Bounds on ground-state correlations in the spinless model with two repulsions on the three-leg ladder at n = 1/3

Spinless fermions move on an infinite one-dimensional lattice with sites A, B and C in each cell. Each cell's bonds, with the far end's cell offset in brackets, are of four types:
  α (legs): A–A(1), C–C(1), with t = 1, V = 2
  β (legs): B–B(1), with t = 1, V = 2
  γ (rungs): A–B, B–C, with t = 0.5, V = 1
  δ (farther pairs): A–B(1), B–A(1), B–C(1), C–B(1), with t = 0, V = 1
Coordination numbers are 5 for A and C, and 8 for B.

  H = Σ_bonds [−t T_ij + V n_i n_j],

with T_ij = c†_i c_j + h.c. and n_i = c†_i c_i. There are n = 1/3 fermions per site, or 1 per cell, and e is the ground-state energy per site. What can be proved about ⟨n(A0) n(B0)⟩ and ⟨n(A0)⟩ and about other local means, in any ground state averaged over the translations and point symmetries of H? Sites are named by position, so B1 is site B of cell 1.

Bounds and proved ranges are rounded outwards (lower ends down, upper ends up), and a tiny safety margin can shift even round values. Percentages and ratios come from the printed numbers.

The state's expectation values (moments) have the given density, and obey four more kinds of constraint. Minimizing and maximizing a mean over all symmetric moments that do so is a semidefinite program, whose dual certifies the range.

Positivity: ⟨O†O⟩ ≥ 0 for every O on one bond, and for all linear combinations of the following. Operators are taken from windows: those of radius 0 to 2, counted in bonds, around the site B0 hold 1, 9 and 15 sites. The largest supplies c_i. That of radius 1 supplies n_i; c†_i c_j; c_i c_j; ñ_i c_j; ñ_i c_l. Here a pair i, j is a bond; l is two bonds from i; ñ_i = n_i − ½. Adjoints are included. Positivity is also imposed for all O on the sites A0 B0 A1 B1 A2 B2. These involve 532 moments and give e ≥ −0.3905.

Energy: a ground state lies below every trial state. Uncorrelated sites, filled at random, have energy 4/9. A Hartree–Fock state in a doubled cell (densities that differ by up to 0.46 on equivalent sites) gives e ≤ −0.3042. Matrix-product states of bond dimension 16 and 40 give e ≤ −0.3174 and −0.3260. So the moments' energy is held below −0.3260.

Stationarity: ⟨[H, O]⟩ = 0 for every number-conserving O. A search among O of low degree gave 15 independent equations with no new moments, raising the bound to −0.3903. An example follows.
O = c†_i c_j − h.c., with i = B0, j = A0, gives after merging equivalent terms
  −⟨n(A0)⟩ + ⟨n(B0)⟩ − 0.5⟨T(A0,C0)⟩ + ⟨n(A0) T(B0,C0)⟩ − 2⟨n(A1) T(A0,B0)⟩ + 2⟨n(B1) T(A0,B0)⟩ + 2⟨n(C1) T(A0,B0)⟩ = 0.
From the best trial state's unrounded means these terms are about −0.41, 0.18, 0.01, 0.10, −0.10, 0.04 and 0.19, with sum 0.01. Without stationarity, the moments found at the lowest and highest ⟨n(A0) n(B0)⟩ make it −0.32 and 0.11.

Stability: the state is a ground state of H − μN for some chemical potential μ, so ⟨O†[H − μN, O]⟩ ≥ 0. This is imposed for linear combinations of one-site operators from the window of radius 1. Since μ is unknown, they have to conserve N. For Hermitian O it is the sum rule ⟨[O, [H, O]]⟩ ≥ 0:
  O = n(A0) gives 0.5⟨T(A0,B0)⟩ + 2⟨T(A0,A1)⟩ ≥ 0.

The table has the proved ranges as constraints are added, and then as some are weakened again.
constraints | ⟨n(A0) n(B0)⟩ | ⟨n(A0)⟩ | seconds
single bonds and energy | 0.000 to 0.334 | 0.145 to 0.501 | <0.1
positivity and energy | 0.000 to 0.171 | 0.295 to 0.497 | 4
+ stationarity | 0.008 to 0.147 | 0.312 to 0.472 | 4
+ stability | 0.008 to 0.147 | 0.312 to 0.472 | 4
all four, with the mean-field ceiling −0.3042 | 0.005 to 0.160 | 0.297 to 0.476 | 4
no energy ceiling | 0.000 to 0.334 | 0.125 to 0.501 | 3
no energy ceiling and no stability | 0.000 to 0.334 | 0.054 to 0.501 | 3
For ⟨n(A0) n(B0)⟩, stationarity narrows the range by 19%. With no ceiling it is 2.4 times as wide. For ⟨n(A0)⟩, stationarity narrows the range by 21%. With no ceiling it is 2.4 times as wide, and there stability cuts 16% of the range.

With all constraints, the proved ranges are these, beside uncertified values.
mean | bonds apart | proved range | best trial state | mean field
⟨n(A0)⟩ | 0 | 0.312 to 0.472 | 0.411 | 0.449
⟨n(B0)⟩ | 0 | 0.057 to 0.376 | 0.178 | 0.102
⟨T(A0,B0)⟩ | 1 | −0.035 to 0.374 | 0.237 | 0.285
⟨T(A0,A1)⟩ | 1 | 0.415 to 0.636 | 0.538 | 0.515
⟨T(B0,B1)⟩ | 1 | 0.017 to 0.598 | 0.256 | 0.111
⟨T(A0,B1)⟩ | 1 | −0.029 to 0.217 | 0.125 | 0.160
⟨T(A0,C0)⟩ | 2 | −0.268 to 0.255 | −0.012 | −0.102
⟨T(B0,B2)⟩ | 2 | −0.260 to 0.444 | 0.109 | −0.010
⟨n(A0) n(B0)⟩ | 1 | 0.008 to 0.147 | 0.056 | 0.032
⟨n(A0) n(B1)⟩ | 1 | 0.010 to 0.124 | 0.060 | 0.027
⟨n(A0) n(A1)⟩ | 1 | 0.000 to 0.113 | 0.055 | 0.083
⟨n(B0) n(B1)⟩ | 1 | 0.000 to 0.071 | 0.008 | 0.004
⟨n(A0) n(C0)⟩ | 2 | 0.056 to 0.302 | 0.173 | 0.250
⟨n(B0) n(B2)⟩ | 2 | 0.000 to 0.233 | 0.030 | 0.013
⟨n(A0) n(A2)⟩ | 2 | 0.027 to 0.363 | 0.200 | 0.250
⟨n(A0) n(C2)⟩ | 2 | 0.021 to 0.334 | 0.169 | 0.254

The ranges exclude none of the mean-field values. The energy itself is known to 8.3% of the 0.7704 gained over the uncorrelated sites: −0.3903 ≤ e ≤ −0.3260.